A sum of squares for spinless fermions on an infinite chain

The c are fermion operators, and n = c†c. The number of particles is free. H is the sum of h over all shifts of the site numbers. Enclose the ground-state energy per site, e₀, for
  (a) h = n₁ − 2n₁n₂ − (2c†₁c₂ + h.c.)
  (b) h = −4n₁ + 2n₁n₂ − (3c†₁c₂ + h.c.)

Bounds are rounded outwards (lower ones down, upper ones up). Percentages come from the rounded numbers as printed.

(a) The aim is to write the energy as a constant plus squares A†A, whose means cannot be negative. H is unchanged by complex conjugation and shifts. Average the ground state over the group that these generate, and write ≃ between operators that then have equal means. Then h ≃ n₁ − 4c†₁c₂ − 2n₁n₂. Take
  A₁ = 4 − 2n₁ + 2n₃ − 5c†₂c₁ − 5c†₃c₂ − 2n₁n₂ − n₂n₃ + n₃n₄
    A₁†A₁ = 16 + 13n₁ + 25n₂ + 20n₃ − 29n₁n₂ − 8n₁n₃ − 36n₂n₃ + 13n₃n₄ − 4n₁n₃n₄ − 2n₂n₃n₄ − 4n₁n₂n₃n₄ − (20c†₁c₂ + 30c†₂c₃ − 10n₁c†₂c₃ + 5n₃c†₁c₂ + 5n₄c†₂c₃ + 5n₃n₄c†₁c₂ + h.c.) ≃ 16 + 58n₁ − 100c†₁c₂ − 52n₁n₂ − 8n₁n₃ + 20n₁c†₂c₃ − 20n₃c†₁c₂ − 2n₁n₂n₃ − 4n₁n₃n₄ − 10n₃n₄c†₁c₂ − 4n₁n₂n₃n₄
  A₂ = 10 − 2n₁ − 2n₃ − 5c†₁c₂ − 9c†₂c₃ + 3n₁n₂ − 8n₂n₃ − n₃n₄
    A₂†A₂ = 100 − 36n₁ + 25n₂ + 45n₃ + 32n₁n₂ + 8n₁n₃ − 145n₂n₃ − 15n₃n₄ − 28n₁n₂n₃ + 4n₁n₃n₄ + 16n₂n₃n₄ − 6n₁n₂n₃n₄ − (40c†₁c₂ + 90c†₂c₃ + 9n₁c†₂c₃ − 10n₃c†₁c₂ − 5n₃n₄c†₁c₂ + h.c.) ≃ 100 + 34n₁ − 260c†₁c₂ − 128n₁n₂ + 8n₁n₃ − 18n₁c†₂c₃ + 20n₃c†₁c₂ − 12n₁n₂n₃ + 4n₁n₃n₄ + 10n₃n₄c†₁c₂ − 6n₁n₂n₃n₄
Let W = A₁†A₁ + A₂†A₂, and compare it with the energy term by term:
operator | coefficient in W | in 90h
c†₁c₂ | −100 − 260 = −360 | −360
n₁n₂ | −52 − 128 = −180 | −180
n₁ | 58 + 34 = 92 | 90
n₁n₃ | −8 + 8 = 0 | 0
n₁c†₂c₃ | 20 − 18 = 2 | 0
n₁n₃n₄ | −4 + 4 = 0 | 0
n₃c†₁c₂ | −20 + 20 = 0 | 0
n₃n₄c†₁c₂ | −10 + 10 = 0 | 0
n₁n₂n₃n₄ | −4 − 6 = −10 | 0
n₁n₂n₃ | −2 − 12 = −14 | 0
1 | 16 + 100 = 116 | 0
So 90h ≃ W − 116 − 2n₁ − 2n₁c†₂c₃ + 14n₁n₂n₃ + 10n₁n₂n₃n₄. As ⟨W⟩ ≥ 0 and products of n's have means in [0, 1] and the other terms in [−½, ½], e₀ ≥ (−116 − 2 − 1)/90 = −119/90 ≥ −1.3223.

For an upper bound, take the state (unnormalized; a ket lists its sites' occupations, and its own creation operators stand in the order of those sites), repeated every four sites:
  2|1110⟩ + 3|1101⟩ + 3|1011⟩ + 2|0111⟩ on sites 2, 3, 4 and 5, with ⟨n₅⟩ = ⟨n₂⟩ = 11/13, ⟨c†₂c₃⟩ = ⟨c†₄c₅⟩ = 3/13, ⟨n₂n₃⟩ = ⟨n₄n₅⟩ = 1/2, ⟨c†₃c₄⟩ = 9/26, ⟨n₃n₄⟩ = 4/13, ⟨n₃⟩ = ⟨n₄⟩ = 17/26
The blocks are created one after another. Between two of them, hopping has mean 0, and densities are independent. For four cells, this gives −8·(3/13) − 4·(9/26) = −42/13 from the hopping, −2·(11/13)·(11/13) − 4·(1/2) − 2·(4/13) = −684/169 from the interaction and 2·(11/13) + 2·(17/26) = 3 from the site terms. So per cell ⟨h⟩ = −723/676 ≤ −1.0695.

Hence −1.3223 ≤ e₀ ≤ −1.0695, a gap of 31% of the energy that the trial state gains by hopping (0.808 per cell). A ring of 12 sites gives −1.190 (uncertified).

(b) Average as before. Then h ≃ −4n₁ − 6c†₁c₂ + 2n₁n₂. Take
  A₁ = 4c₁ − 7c₂ + 6c₃ − 2c₄ + 2n₄c₃
    A₁†A₁ = 16n₁ + 49n₂ + 36n₃ + 4n₄ + 28n₃n₄ − (28c†₁c₂ − 24c†₁c₃ + 8c†₁c₄ + 42c†₂c₃ − 14c†₂c₄ + 12c†₃c₄ − 8n₄c†₁c₃ + 14n₄c†₂c₃ + h.c.) ≃ 105n₁ − 164c†₁c₂ + 76c†₁c₃ − 16c†₁c₄ + 28n₁n₂ − 28n₃c†₁c₂ + 16n₄c†₁c₃
  A₂ = 8c†₁ + 16c†₂ + 6c†₃ − c†₄ − 5n₃c†₂ + n₄c†₃
    A₂†A₂ = 357 − 64n₁ − 256n₂ − 171n₃ + 12n₄ + 135n₂n₃ − 13n₃n₄ − (128c†₁c₂ + 48c†₁c₃ − 8c†₁c₄ + 66c†₂c₃ − 16c†₂c₄ − 7c†₃c₄ − 40n₃c†₁c₂ + 5n₃c†₂c₄ + 8n₄c†₁c₃ + 11n₄c†₂c₃ + h.c.) ≃ 357 − 479n₁ − 374c†₁c₂ − 64c†₁c₃ + 16c†₁c₄ + 122n₁n₂ − 10n₂c†₁c₃ + 58n₃c†₁c₂ − 16n₄c†₁c₃
  A₃ = 3c†₂c₁ − 2c†₂c₃ − 5n₂n₃
    A₃†A₃ = 9n₁ + 4n₃ − 9n₁n₂ + 21n₂n₃ − (6c†₁c₃ − 6n₂c†₁c₃ + 15n₃c†₁c₂ + h.c.) ≃ 13n₁ − 12c†₁c₃ + 12n₁n₂ + 12n₂c†₁c₃ − 30n₃c†₁c₂
Let W = A₁†A₁ + A₂†A₂ + A₃†A₃:
operator | in W | in 90h
c†₁c₂ | −164 − 374 = −538 | −540
n₁n₂ | 28 + 122 + 12 = 162 | 180
n₁ | 105 − 479 + 13 = −361 | −360
c†₁c₃ | 76 − 64 − 12 = 0 | 0
c†₁c₄ | −16 + 16 = 0 | 0
n₄c†₁c₃ | 16 − 16 = 0 | 0
n₃c†₁c₂ | −28 + 58 − 30 = 0 | 0
n₂c†₁c₃ | −10 + 12 = 2 | 0
1 | 357 | 0
So 90h ≃ W − 357 + n₁ − 2c†₁c₂ + 18n₁n₂ − 2n₂c†₁c₃. Thus e₀ ≥ (−357 − 1 − 1)/90 = −359/90 ≥ −3.9889.

For an upper bound, take the state, repeated every four sites:
  2|1100⟩ + 6|1010⟩ + 5|1001⟩ + 5|0110⟩ + 6|0101⟩ + 2|0011⟩ on sites 4, 5, 6 and 7, with ⟨c†₅c₆⟩ = 12/65, ⟨n₅n₆⟩ = 5/26, ⟨n₅⟩ = ⟨n₆⟩ = ⟨n₇⟩ = ⟨n₄⟩ = 1/2, ⟨c†₆c₇⟩ = ⟨c†₄c₅⟩ = 6/13, ⟨n₆n₇⟩ = ⟨n₄n₅⟩ = 2/65
For four cells, this gives −6·(12/65) − 12·(6/13) = −432/65 from the hopping, 2·(5/26) + 4·(2/65) + 2·(1/2)·(1/2) = 131/130 from the interaction and −16·(1/2) = −8 from the site terms. So per cell ⟨h⟩ = −1773/520 ≤ −3.4096.

Hence −3.9889 ≤ e₀ ≤ −3.4096, a gap of 35% of the energy that the trial state gains by hopping (1.662 per cell). A ring of 12 sites gives −3.726.